A moment hierarchy for Ni₈Cr₆ as a triakis octahedron

Sites 1, 3, 5, 7, 9, 11, 13, 14 are Ni²⁺ (s = 1); sites 2, 4, 6, 8, 10, 12 are Cr³⁺ (s = 3/2). H = Σ J Sᵢ·Sⱼ over 36 bonds (model values, cm⁻¹):
J = 16 on 2–4, 2–6, 2–8, 2–12, 4–6, 4–10, 4–12, 6–8, 6–10, 8–10, 8–12, 10–12
J = 12 on the path 1–2–…–13, 1–4, 1–12, 2–7, 2–14, 3–6, 4–13, 5–10, 6–9, 8–11, 8–14, 10–13, 12–14
It has 2.7×10⁷ states and 48 site symmetries. Enclose its ground-state energy E₀.

Bounds are rounded outwards (lower ones down, upper ones up). Gaps and percentages come from the printed bounds.

Luttinger–Tisza. As a matrix, J + diag(μ) ⪰ 0 for μ = 18 on {1,3,5,7,9,11,13,14} and 32 on {2,4,6,8,10,12}. Then H + ½Σ μSᵢ² is a sum of squares, and E₀ ≥ −½Σ μ s(s+1) = −½(8×18×2 + 6×32×3.75) ≥ −504.00. With s² instead, unentangled states have ⟨H⟩ ≥ −288.00.

Or split H into solvable pieces and their symmetry images, and add up the minima. S(A) sums the spins on the sites A:
  4 S₁·S(2,4,12) ≥ −4×1×(9/2 + 1) = −22 [8 images]
  4 S(1,2,4,12)² ≥ 4×(1/2)×(3/2) = 3 [8 images]
Pairs in several pieces get their full J: 8 + 4 = 12 on 1–2; 2×8 = 16 on 2–4 (and pairs equivalent by symmetry). Subtract the squares' s(s+1) terms, 32×2 + 96×3.75 = 424. So E₀ ≥ −8×22 + 8×3 − 424 = −576. Luttinger–Tisza's optimum would make 4 S(1,2,4,12)² ≈ 2.0, below its minimum.

From above, couple spins of sizes a and b to c (a ⊗ b → c), step by step. In a coupled state Sᵢ acts as gᵢS(A) (projection theorem), with g = 1 at first. Joining A to B adds the energy K times the product S(A)·S(B), where K = Σ J gᵢgⱼ over the bonds between them:
  Align S(1,11,13,14) to 4: g = 1/4.
  Align S(2,10) to 3: g = 1/2.
  Align S(3,5,7,9) to 4: g = 1/4.
  Align S(4,8) to 3: g = 1/2.
  S(3,5,7,9) with S₆, 4 ⊗ 3/2 → 5/2: product (8.75 − 20 − 3.75)/2 = −7.5, K = 4×12×(1/4) = 12, energy −90; g scales by (20 − 7.5)/8.75 = 10/7 and −3/7.
  S(1,11,13,14) with S₁₂, 4 ⊗ 3/2 → 5/2: product (8.75 − 20 − 3.75)/2 = −7.5, K = 4×12×(1/4) = 12, energy −90; g scales by (20 − 7.5)/8.75 = 10/7 and −3/7.
  S(1,11,12,13,14) with S(3,5,6,7,9), 5/2 ⊗ 5/2 → 0: product (0 − 8.75 − 8.75)/2 = −8.75, K = 0, energy 0.
  S(2,10) with S(4,8), 3 ⊗ 3 → 0: product (0 − 12 − 12)/2 = −12, K = 4×16×(1/2)×(1/2) = 16, energy −192.
So E₀ ≤ −2×90 − 192 = −372, with S = 0.

Matrix-product states of spin 0 keeping 10, 30, 100 and 300 multiplets (16 s) certify E₀ ≤ −379.33, −385.26, −387.53 and −388.69. From below, minimize ⟨H⟩ over moments that obey ⟨O†O⟩ ≥ 0 for O in a growing span of operators, and two commutator conditions that any ground state meets. Quadratics are Sᵢ·Sⱼ, Sᵢ×Sⱼ and the symmetric traceless tensors SᵢᵃSⱼᵇ (also with i = j). Gaps are relative to the best trial energy, −388.69:
  the identity and the 14 spins, which is Luttinger–Tisza with the best μ (7 moments, <0.1 s): E₀ ≥ −504.00, gap 30%
  + quadratics on the 36 bonds (69 moments, 0.1 s): E₀ ≥ −420.10, gap 8.1%
  + quadratics on 87 pairs within distance 2 (145 moments, 0.3 s): E₀ ≥ −406.33, gap 4.5%
  + quadratics on all 91 pairs (145 moments, 0.3 s): E₀ ≥ −406.32, gap 4.5%
  + ⟨[H, Sᵢ·Sⱼ×Sₖ]⟩ = 0 (145 moments, 0.2 s): E₀ ≥ −406.31, gap 4.5%
  + ⟨[O†, [H, O]]⟩ ≥ 0 (145 moments, 1 s): E₀ ≥ −404.96, gap 4.2%
  + Sᵢ(Sⱼ·Sₖ) and Sᵢ·Sⱼ×Sₖ on connected sites (1383 moments, 10 s): E₀ ≥ −395.79, gap 1.8%
So −28.271 ≤ E₀/14 ≤ −27.763. Entanglement gains at least −288 + 388.69 = 100.69 cm⁻¹, and the enclosure's width, 7.1, is 7.1% of that.

The quadratics gain 97.68 in reaching −406.32. That bound falls to −434.10 (28% of the gain lost) without Sᵢ·Sⱼ, falls to −489.12 (85% of the gain lost) without Sᵢ×Sⱼ and barely changes without the tensors.

Uncertified mean ⟨Sᵢ·Sⱼ⟩ in the last relaxation (trial state in brackets):
  distance 1: −0.80 (−0.75) on 24 pairs like 1–2, −0.86 (−0.89) on 12 pairs like 2–4
  distance 2: 0.49 (0.35) on 12 pairs like 1–3, −0.12 (−0.39) on 12 pairs like 1–5, 0.40 (0.54) on 24 pairs like 1–6, 0.80 (0.67) on 3 pairs like 2–10
  distance 3: −0.86 (−1.25) on 4 pairs like 1–9
The pieces' gap of 48% arises as the trial state's unrounded correlations give 4 S₁·S(2,4,12) ≈ −9 against −22 and 4 S(1,2,4,12)² ≈ 13 against 3.

With ⟨H⟩ at most the trial energy, quadratics and commutators certify that in any ground state ⟨Sᵢ·Sⱼ⟩, averaged over the 12 pairs like 2–4, is in [−1.23, −0.38], out of [−3.75, 2.25]. Likewise S(S+1) ≤ 34.1, so the total spin is at most 5.